Counting the bound states of the well sech(r)

In the continuum in three dimensions, H = −∇² + V(r) (ħ = 1, mass ½), with V(r) = −100 sech(r). For E = 0, −20 and −40, limit the number N(ℓ) of levels below E with angular momentum ℓ, and the total Σ(2ℓ + 1)N(ℓ).

Limits and their constants are rounded outwards to the digits shown (lower ones down, upper ones up), before being turned into whole counts. The tables' limits and the percentages come from the printed numbers.

In t = ln r, N(ℓ) counts the levels of −d²/dt² − q below −λ², where λ = ℓ + ½ and q = r²(E − V). At E = 0, q = 100r² sech(r), which peaks at r ≈ 2.1. As q ≤ 106.45 ≤ 10.5², only ℓ ≤ 9 can count (Hardy). Each nodal interval needs its own share of ∫q₊^p dt, where q₊ = max(q, 0) (Bargmann for p = 1, otherwise Glaser–Martin–Grosse–Thirring):
∫q₊ dt ≈ 183.19, times 1/2, gives N ≤ 91.60/λ
∫q₊² dt ≈ 13523, times 3/16, gives N ≤ 2536/λ³
∫q₊⁴ dt ≈ 1.0749×10⁸, times 945/8192, gives N ≤ 12400000/λ⁷
∫√q₊ dt ≈ 26.221, times 2/π, gives N ≤ 16.70, as V is monotonic (Calogero–Cohn)
Solvable wells in t, with y ∝ r^b, give both limits. Morse's c + A(2y − y²) has ⌈(√A − √(λ² − c))/|b| − ½⌉ levels. Pöschl and Teller's c + Ay/(1 + y)² has ⌈(√(A + b²/4) − 2√(λ² − c))/b − ½⌉ levels. A negative count means none. Interval arithmetic proves:
(a) Aimed at ℓ = 6, y = (r/2.2)^(2/3) allows q ≥ −119.29 + 220(2y − y²), so N ≥ ⌈21.748 − 3√(λ² + 119.29)/2⌉.
(b) Aimed at ℓ = 0, y = (r/1.7)² allows q ≥ −12.38 + 400y/(1 + y)², so N ≥ ⌈9.512 − √(λ² + 12.38)⌉.
(c) Aimed at ℓ = 6, y = (r/2)^(5/2) allows q ≤ 18.4 + 364y/(1 + y)², so N ≤ ⌈7.148 − 4√(λ² − 18.4)/5⌉ for λ² > 18.4.
(d) Aimed at ℓ = 0, y = (r/2)² allows q ≤ 440y/(1 + y)², so N ≤ ⌈10.000 − λ⌉.
The table has the three integral limits that depend on λ, which are to be rounded down, and the lettered ones, which are to be rounded up. Then come the range that all the limits prove, Calogero and Cohn's included, and the true N from a validated node count.
ℓ | p=1 | p=2 | p=4 | (a) | (b) | (c) | (d) | proved | N
0 | 183.2 | 20300 | 1590000000 | 5.34 | 5.95 | none | 9.50 | 6–10 | 8
1 | 61.1 | 752 | 726000 | 5.21 | 5.68 | none | 8.50 | 6–9 | 7
2 | 36.7 | 163 | 20400 | 4.94 | 5.19 | none | 7.50 | 6–8 | 7
3 | 26.2 | 59.2 | 1930 | 4.54 | 4.54 | none | 6.50 | 5–7 | 6
4 | 20.4 | 27.9 | 332 | 4.02 | 3.79 | 6.06 | 5.50 | 5–6 | 5
5 | 16.7 | 15.3 | 81.5 | 3.40 | 2.98 | 4.40 | 4.50 | 4–5 | 4
6 | 14.1 | 9.24 | 25.3 | 2.68 | 2.12 | 3.25 | 3.50 | 3–4 | 3
7 | 12.3 | 6.02 | 9.29 | 1.87 | 1.22 | 2.23 | 2.50 | 2–3 | 3
8 | 10.8 | 4.13 | 3.87 | 0.98 | 0.31 | 1.28 | 1.50 | 1–2 | 2
9 | 9.65 | 2.96 | 1.78 | 0.03 | −0.62 | 0.37 | 0.50 | 1 | 1
The total, 332, is bracketed by 6 + 18 + 30 + 35 + 45 + 44 + 39 + 30 + 17 + 19 = 283 and 10 + 27 + 40 + 49 + 54 + 55 + 52 + 45 + 34 + 19 = 385. For ℓ ≤ 9, Bargmann alone allows 1787, and all the integrals 842. Numerically, as λ rises from ½, N drops at λ ≈ 1.370, 2.735, 4.023, 5.254, 6.439, 7.588, 8.704 and 9.793. These have Σλ ≈ 45.906 and Σλ³ ≈ 2535.6, which are 50% and 99.98% of their Lieb–Thirring limits, 91.60 and 2536.

At E = −20, q = 20r²(5 sech(r) − 1), which peaks at r ≈ 1.3 and vanishes at 2.29. As q ≤ 52.1 ≤ 7.5², only ℓ ≤ 6 can count. The integrals are about 64.299, 2318.1, 4419400 and 13.329, so N ≤ 32.15/λ, 434.7/λ³, 509900/λ⁷ and 8.49.
(a) Aimed at ℓ = 0, y = (r/1.4)^(3/2) allows q ≥ −3.37 + 53(2y − y²), so N ≥ ⌈4.353 − 2√(λ² + 3.37)/3⌉.
(b) Aimed at ℓ = 4, y = (r/1.2)⁴ allows q ≤ 12.53 + 200y/(1 + y)², so N ≤ ⌈3.071 − √(λ² − 12.53)/2⌉ for λ² > 12.53.
(c) Aimed at ℓ = 0, y = (r/1.1)^(5/2) allows q ≤ 0.21 + 240y/(1 + y)², so N ≤ ⌈5.717 − 4√(λ² − 0.21)/5⌉.
ℓ | p=1 | p=2 | p=4 | (a) | (b) | (c) | proved | N
0 | 64.3 | 3480 | 65300000 | 3.08 | none | 5.56 | 4–6 | 4
1 | 21.5 | 129 | 29900 | 2.77 | none | 4.58 | 3–5 | 3
2 | 12.9 | 27.9 | 836 | 2.28 | none | 3.76 | 3–4 | 3
3 | 9.19 | 10.2 | 79.3 | 1.71 | none | 2.95 | 2–3 | 2
4 | 7.15 | 4.78 | 13.7 | 1.11 | 1.69 | 2.14 | 2 | 2
5 | 5.85 | 2.62 | 3.35 | 0.48 | 0.97 | 1.34 | 1 | 1
6 | 4.95 | 1.59 | 1.05 | −0.15 | 0.35 | 0.53 | 0–1 | 0
The total, 71, is bracketed by 4 + 9 + 15 + 14 + 18 + 11 = 71 and 6 + 15 + 20 + 21 + 18 + 11 + 13 = 104.

At E = −40, q = 20r²(5 sech(r) − 2), which peaks at r ≈ 1.0 and vanishes at 1.57. As q ≤ 24.81 ≤ 5.5², only ℓ ≤ 4 can count. The integrals are about 28.076, 475.145, 203540 and 8.5966, so N ≤ 14.04/λ, 89.09/λ³, 23480/λ⁷ and 5.48.
(a) Aimed at ℓ = 0, y = r^(3/2) allows q ≥ −2.28 + 24(2y − y²), so N ≥ ⌈2.765 − 2√(λ² + 2.28)/3⌉.
(b) Aimed at ℓ = 3, y = (r/0.94)⁴ allows q ≤ 7.01 + 76y/(1 + y)², so N ≤ ⌈1.737 − √(λ² − 7.01)/2⌉ for λ² > 7.01.
(c) Aimed at ℓ = 0, y = (r/0.88)^(5/2) allows q ≤ 0.16 + 104y/(1 + y)², so N ≤ ⌈3.610 − 4√(λ² − 0.16)/5⌉.
ℓ | p=1 | p=2 | p=4 | (a) | (b) | (c) | proved | N
0 | 28.1 | 713 | 3010000 | 1.70 | none | 3.37 | 2–4 | 2
1 | 9.36 | 26.4 | 1380 | 1.34 | none | 2.46 | 2–3 | 2
2 | 5.62 | 5.71 | 38.5 | 0.81 | none | 1.64 | 1–2 | 1
3 | 4.02 | 2.08 | 3.65 | 0.22 | 0.60 | 0.83 | 1 | 1
4 | 3.12 | 0.98 | 0.63 | −0.40 | −0.08 | 0.03 | 0 | 0
The total, 20, is bracketed by 2 + 6 + 5 + 7 = 20 and 4 + 9 + 10 + 7 = 30.